Ground state of a quantum tree with seven Dirichlet ends

The wires are AB, BC, CD, CF, DE, EG, EH, FI, IJ, JK, BO, DO, FO, IO, JO, KO, KO of length 1. On each, the Hamiltonian is −d²/dx². At an end marked O, ψ = 0. At the vertices A to K, ψ is continuous and its outgoing slopes add up to zero. Bound the lowest level λ₁.

Bounds are rounded outwards (lower ones down, upper ones up), and the tabulated energies are rounded up. Gaps come from the printed bounds.

The total length is 17, and cutting AB, DE, EG or EH would isolate a part from O, so rearrangement onto an interval with one free end gives λ₁ ≥ π²/1156 ≥ 0.00853.

The torsion function w solves −w″ = 1. Its vertex values, named after the vertices, obey Σ(own − neighbour's)/ℓ = Σℓ/2, summed over a vertex's wires, of lengths ℓ:

2A − 2B = 1
−2A + 6B − 2C = 3
−2B + 6C − 2D − 2F = 3
−2C + 6D − 2E = 3
−2D + 6E − 2G − 2H = 3
−2C + 6F − 2I = 3
−2E + 2G = 1
−2E + 2H = 1
−2F + 6I − 2J = 3
−2I + 6J − 2K = 3
−2J + 6K = 3

So (A, B, C, D, E, F, G, H, I, J, K) = (564, 475, 594, 653, 1098, 387, 1187, 1187, 300, 246, 171)/178.

wire | ℓ | w, with x from the first end | maximum | ∫w | ∫w²
AB | 1 | 282/89 − x²/2 | 3.169 at A | 3.002 | 9.03
BC | 1 | 475/178 + 104x/89 − x²/2 | 3.337 at C | 3.086 | 9.56
CD | 1 | 297/89 + 74x/89 − x²/2 | 3.683 at x = 74/89 | 3.586 | 12.87
CF | 1 | 297/89 − 59x/89 − x²/2 | 3.337 at C | 2.839 | 8.17
DE | 1 | 653/178 + 3x − x²/2 | 6.169 at E | 5.002 | 25.54
EG | 1 | 549/89 + x − x²/2 | 6.669 at G | 6.502 | 42.30
EH | 1 | 549/89 + x − x²/2 | 6.669 at H | 6.502 | 42.30
FI | 1 | 387/178 + x/89 − x²/2 | 2.174 at x = 1/89 | 2.013 | 4.07
IJ | 1 | 150/89 + 35x/178 − x²/2 | 1.705 at x = 35/178 | 1.617 | 2.62
JK | 1 | 123/89 + 7x/89 − x²/2 | 1.385 at x = 7/89 | 1.255 | 1.59
BO | 1 | 475/178 − 193x/89 − x²/2 | 2.669 at B | 1.418 | 2.60
DO | 1 | 653/178 − 282x/89 − x²/2 | 3.669 at D | 1.918 | 4.80
FO | 1 | 387/178 − 149x/89 − x²/2 | 2.174 at F | 1.170 | 1.77
IO | 1 | 150/89 − 211x/178 − x²/2 | 1.685 at I | 0.926 | 1.10
JO | 1 | 123/89 − 157x/178 − x²/2 | 1.382 at J | 0.774 | 0.76
KO | 1 | 171/178 − 41x/89 − x²/2 | 0.9607 at K | 0.564 | 0.40
KO | 1 | 171/178 − 41x/89 − x²/2 | 0.9607 at K | 0.564 | 0.40

For a positive function, the least value of −w″/w is a lower bound (Barta), so λ₁ ≥ 1/max w ≥ 0.1499. As a trial state, w gives λ₁ ≤ ∫w/∫w² ≈ 42.74/169.9, at most 0.2516.

Grounding one more vertex (ψ = 0 there) gives a lowest level of at most λ₂. The new torsion function peaks at 6.373 for A, 6.039 for B, 5 for C, 3 for D, 2.593 for E, 49/8 for F, 2.780 for G, 2.780 for H, 13/2 for I, 86/13 for J and 6.654 for K. With E grounded it has A = 1527/589, B = 2465/1178, C = 1287/589, D = 1447/1178, F = 2043/1178, G = 1/2, H = 1/2, I = 894/589, J = 777/589, K = 1107/1178 and peaks at A, so Barta gives λ₂ ≥ 0.385.

With more digits, the energy of w is 42.737/169.88 ≈ 0.25157, and its variance is 17/169.88 − 0.25157² ≈ 0.03678. Temple's bound is 0.25157 − 0.03678/(0.385 − 0.25157), which leaves nothing. Each further step solves −v″ = w and replaces w by v. The table gives its energy and variance, and Temple's bound both with λ₂ ≥ 0.385 and with λ₂ ≥ 0.579, which an exact count of levels proves.

step | upper | variance | lower, with 0.385 | with 0.579 | smaller gap/upper | time so far
1 | 0.2516 | 0.03678 | no bound | 0.1392 | 45% | <1 ms
2 | 0.20781 | 0.00214 | 0.1957 | 0.2020 | 2.8% | 3 ms
3 | 0.20346 | 0.000218 | 0.20225 | 0.20287 | 0.29% | 5 ms
4 | 0.202972 | 2.5×10⁻⁵ | 0.202834 | 0.202905 | 0.033% | 7 ms